Free energy of the Blume–Emery–Griffiths model on the body-centred cubic lattice

The infinite body-centred cubic lattice has a site at each integer (x,y,z). Bonds join sites that differ by (1,0,0), (0,1,0), (0,0,1) or (1,1,1). Each site has a spin σ = +1, 0 or −1. The Boltzmann weight has a factor 2^(σᵢσⱼ) · (1/3)^(σᵢ²σⱼ²) for each bond and (1/4)^(σᵢ²) for each site. Z sums these weights on a box of N sites with free boundaries. Bound p = lim (ln Z)/N, which is −βf per site.

Bounds are rounded outwards (lower ones down, upper ones up). Gaps and percentages come from the printed numbers, unless stated otherwise.

Give the states +, 0, − independent probabilities (1/15, 13/15, 1/15) on every site. By Gibbs–Bogoliubov, p is at least any state's entropy plus its mean log weight, here 0.4851 + 0.0711 ln(1/3) + (2/15) ln(1/4), so p ≥ 0.2221.

Order the sites by z, then y, then x, and write the weight as a product of one factor W per site, which depends on that site and on a few earlier ones, its shield. Summing over the last site turns its W into a number R(shield), and so on backwards, so each site multiplies Z by between min R and max R. Moving a positive factor from some sites in one W to their translates in another leaves p unchanged, and can make R more even. Site 0 is the origin, and its shield is the first k of 1, 2, … = (−1,0,0), (0,−1,0), (0,0,−1), (−1,−1,−1), (1,−1,0), (0,1,−1), (1,0,−1), (−1,−1,0), (−1,0,−1). Shield states are listed up to reversing all spins.

With nothing moved, only the sites that interact with site 0 matter.
W = 2^(σ₀σ₁ + σ₀σ₂ + σ₀σ₃ + σ₀σ₄) · (1/3)^(σ₀²σ₁² + σ₀²σ₂² + σ₀²σ₃² + σ₀²σ₄²) · (1/4)^(σ₀²). The 41 sums run from R(++−−) = 2×0.003 + 1 = 1.006 to R(0000) = 2×0.250 + 1 = 1.500.
Hence, rounding outwards, 1.006 ≤ e^p ≤ 1.500, and 0.005 ≤ p ≤ 0.406.

At k = 4, move factors from 1 to 0; 2 to 0; 3 to 0 and 4 to 0.
W = 2^(σ₀σ₁ + σ₀σ₂ + σ₀σ₃ + σ₀σ₄) · (1/3)^(σ₀²σ₁² + σ₀²σ₂² + σ₀²σ₃² + σ₀²σ₄²) · (1/4)^(σ₀²) · (13/14)^(4σ₀² − σ₁² − σ₂² − σ₃² − σ₄²). The 41 sums run from R(+00−) = 2×0.024 + 1.160 = 1.208 to R(++++) = 0.0494 + 1.3451 + 0.0002 ≈ 1.395.
Hence, rounding outwards, 1.207 ≤ e^p ≤ 1.395, and 0.188 ≤ p ≤ 0.333.

Next, arbitrary moved factors are optimized for each side separately, the lower one by a local search. The upper bound is then the Markov entropy decomposition, which replaces the entropy per site by that of a site given its shield. Gaps are relative to Δ = p + 1.7787, the gain over uniformly random states, which is 2.05 at the midpoint of the best bounds.
k | shield states | p ≥ | p ≤ | gap/Δ | time
4 | 41 | 0.251 | 0.320 | 3.4% | 0.2 s
5 | 122 | 0.252 | 0.297 | 2.2% | 0.3 s
6 | 365 | 0.253 | 0.296 | 2.1% | 0.5 s
7 | 1,094 | 0.254 | 0.281 | 1.3% | 1 s
8 | 3,281 | 0.255 | 0.280 | 1.2% | 5 s
9 | 9,842 | 0.255 | 0.279 | 1.2% | 19 s

Adding (1,0,−1) at k = 7 divides the gap by 1.6. The Bethe approximation, 0.2634, is not excluded by the bounds. At k = 6, the upper bound is 0.406 with nothing moved, 0.320 with one-site factors and 0.296 with pairs, as with all factors. Leaving one site that doesn't interact with site 0 out of the k = 6 shield raises the unrounded upper bound by these shares of Δ: (1,−1,0) 0.020%, (0,1,−1) 0.020%.

The local distribution that attains the k = 9 upper bound has, uncertified, ⟨σᵢσⱼ⟩ = 0.009, ⟨σᵢ²σⱼ²⟩ = 0.012 and ⟨σᵢ²⟩ = 0.184, against 0, 0.018 and 0.133 in the product state. With the weight (1/4)^(σᵢ²) changed to w^(σᵢ²), w = 1/6 gives p ≤ 0.212 and w = 3/8 gives p ≤ 0.362. As p is convex in ln w, with slope ⟨σᵢ²⟩, chords to p ≥ 0.255 prove 0.10 ≤ ⟨σᵢ²⟩ ≤ 0.27, averaged over sites.